Replacing an exponential by a rational function for a Gaussian well in four dimensions

(a) A particle in four dimensions has H = −∇² + V with V = r²/4 − 12e^(−r²) (ħ²/2m = 1). E₀ is its lowest energy. Enclose E₀ using only rational arithmetic for the lower bound.
(b) As in (a), with V = r²/4 − 20e^(−r²).
(c) As in (a), with V = r²/4 − 150e^(−r²).

Bounds are rounded outwards (lower ones down, upper ones up). Gaps and percentages come from the rounded numbers as printed.

(a) The ground state has no node, so work among radial states. Here ∇²ψ = ψ″ + 3ψ′/r, with weight r³.

For real W(r), integrating ‖ψ′ + Wψ‖² by parts gives H = A†A + U, with A = d/dr + W and U = V + div W − W², where div W = W′ + 3W/r (it is enough to treat ψ that vanish near r = 0). As A†A ≥ 0, E₀ ≥ inf U, and a number lies under U if the difference can be written with no negative term. Cutting the series of e^(r²) makes the well deeper, so V may be replaced by a rational function under it.

With V ≥ r²/4 − 12/(1 + r²) and W = 5r/(r² + 2),
  div W − W² = −5(3r² − 8)/(r² + 2)²
  (r² + 1)(r² + 2)²(U + 25/8) = r⁸/4 + 35r⁶/8 − 75r⁴/8 + 3r² + 9/2 = (r² − 3/2)²(r⁴/4 + 4r² + 2) + 9r⁶/8 + r⁴/16 ≥ 0
so E₀ ≥ −25/8 > −3.13.

With V ≥ r²/4 − 12/(1 + r² + r⁴/2) and W = 11r/(2(r² + 2)),
  div W − W² = −11(7r² − 16)/(4(r² + 2)²)
  (r² + 2)²(r⁴ + 2r² + 2)(U + 15/8) = r¹⁰/4 + 27r⁸/8 − 9r⁶/2 + 47r⁴/4 − 29r²/2 + 7 = (r² − 1)²(r⁶/4 + 31r⁴/8 + 3r² + 47/8) + 8(r² − 3/8)² + r²/4 ≥ 0
so E₀ ≥ −15/8 > −1.88.

With V ≥ r²/4 − 12/(1 + r² + r⁴/2 + r⁶/6) and W = 6r/(r² + 2),
  div W − W² = −24(r² − 2)/(r² + 2)²
  (r² + 2)²(r⁶ + 3r⁴ + 6r² + 6)(U + 8/5) = r¹²/4 + 67r¹⁰/20 − 73r⁸/10 + 217r⁶/10 + 36r⁴/5 − 306r²/5 + 192/5 = (r² − 1)²(r⁸/4 + 77r⁶/20 + 78r²/5 + 192/5) + 3r⁸/20 + 9r⁶/4 ≥ 0
so E₀ ≥ −8/5 = −1.6.

Upper bound. With the true V, ψ = e^(−ar²/2) has ⟨H⟩ = 2a + 1/(2a) − 12(a/(a + 1))², least near a = 1.91. For a = 2, E₀ ≤ 4 + 1/4 − 12(2/3)² = −13/12 < −1.08.

So −1.60 ≤ E₀ ≤ −1.08, a gap of 14% of the kinetic energy (3.65). Numerically (uncertified) E₀ ≈ −1.206. On the same scale the lower bounds −3.13, −1.88 and −1.60 miss it by 53%, 18% and 11%, and the upper by 3.5%.

(b) With V ≥ r²/4 − 20/(1 + r²) and W = 7r/(r² + 2),
  div W − W² = −7(5r² − 8)/(r² + 2)²
  (r² + 1)(r² + 2)²(U + 15/2) = r⁸/4 + 35r⁶/4 − 31r⁴/2 + 2r² + 6 = (r² − 1)²(r⁴/4 + 37r²/4 + 7/4) + (r² − 15/8)² + 47/64 ≥ 0
so E₀ ≥ −15/2 = −7.5.

With V ≥ r²/4 − 20/(1 + r² + r⁴/2) and W = 15r/(2(r² + 2)),
  div W − W² = −15(11r² − 16)/(4(r² + 2)²)
  (r² + 2)²(r⁴ + 2r² + 2)(U + 59/10) = r¹⁰/4 + 37r⁸/5 − 47r⁶/20 + 241r⁴/10 − 261r²/10 + 36/5 = (r² − 1/2)²(r⁶/4 + 153r⁴/20 + 419r²/80 + 1097/40) + r²/64 + 11/32 ≥ 0
so E₀ ≥ −59/10 = −5.9.

With V ≥ r²/4 − 20/(1 + r² + r⁴/2 + r⁶/6) and W = 8r/(r² + 2),
  div W − W² = −16(3r² − 4)/(r² + 2)²
  (r² + 2)²(r⁶ + 3r⁴ + 6r² + 6)(U + 17/3) = r¹²/4 + 89r¹⁰/12 − 17r⁸/6 + 331r⁶/6 + 34r⁴ − 106r² + 40 = (r² − 2/3)²(r⁸/4 + 31r⁶/4 + 133r⁴/18 + 3325r²/54 + 8693/162) + (9583/162)(r² − 58/111)² ≥ 0
so E₀ ≥ −17/3 > −5.67.

Upper bound. With the true V, ψ = e^(−ar²/2) has ⟨H⟩ = 2a + 1/(2a) − 20(a/(a + 1))², least near a = 2.92. For a = 3, E₀ ≤ 6 + 1/6 − 20(3/4)² = −61/12 < −5.08.

So −5.67 ≤ E₀ ≤ −5.08, a gap of 10% of the kinetic energy (5.68). Numerically (uncertified) E₀ ≈ −5.185. On the same scale the lower bounds −7.50, −5.90 and −5.67 miss it by 41%, 13% and 8.5%, and the upper by 1.8%.

(c) With V ≥ r²/4 − 150/(1 + r²) and W = 22r/(r² + 2),
  div W − W² = −88(5r² − 2)/(r² + 2)²
  (r² + 1)(r² + 2)²(U + 857/8) = r⁸/4 + 867r⁶/8 − 419r⁴/8 − 6r² + 9/2 = (r² − 2/5)²(r⁴/4 + 825r²/8 + 225/8) + 109r⁶/20 + 49r⁴/25 ≥ 0
so E₀ ≥ −857/8 = −107.125.

With V ≥ r²/4 − 150/(1 + r² + r⁴/2) and W = 23r/(r² + 2),
  div W − W² = −23(21r² − 8)/(r² + 2)²
  (r² + 2)²(r⁴ + 2r² + 2)(U + 1051/10) = r¹⁰/4 + 533r⁸/5 + 1511r⁶/10 + 1967r⁴/5 − 572r²/5 + 44/5 = (1859/5)(r² − 2/13)² + r¹⁰/4 + 533r⁸/5 + 1511r⁶/10 + 108r⁴/5 ≥ 0
so E₀ ≥ −1051/10 = −105.1.

With V ≥ r²/4 − 150/(1 + r² + r⁴/2 + r⁶/6) and W = 70r/(3(r² + 2)),
  div W − W² = −560(8r² − 3)/(9(r² + 2)²)
  (r² + 2)²(r⁶ + 3r⁴ + 6r² + 6)(U + 1259/12) = r¹²/4 + 320r¹⁰/3 + 8717r⁸/36 + 1012r⁶ + 6551r⁴/6 − 1274r²/3 + 38 = (r² − 1/6)²(r⁸/4 + 427r⁶/4 + 39991r⁴/144 + 237947r²/216 + 1368) + 47993r⁴/576 + 5701r²/7776 ≥ 0
so E₀ ≥ −1259/12 > −104.917.

Upper bound. With the true V, ψ = e^(−ar²/2) has ⟨H⟩ = 2a + 1/(2a) − 150(a/(a + 1))², least near a = 10.7. For a = 11, E₀ ≤ 22 + 1/22 − 150(11/12)² = −27455/264 < −103.996.

So −104.917 ≤ E₀ ≤ −103.996, a gap of 4.3% of the kinetic energy (21.4). Numerically (uncertified) E₀ ≈ −104.0413. On the same scale the lower bounds −107.125, −105.100 and −104.917 miss it by 14%, 4.9% and 4.1%, and the upper by 0.21%.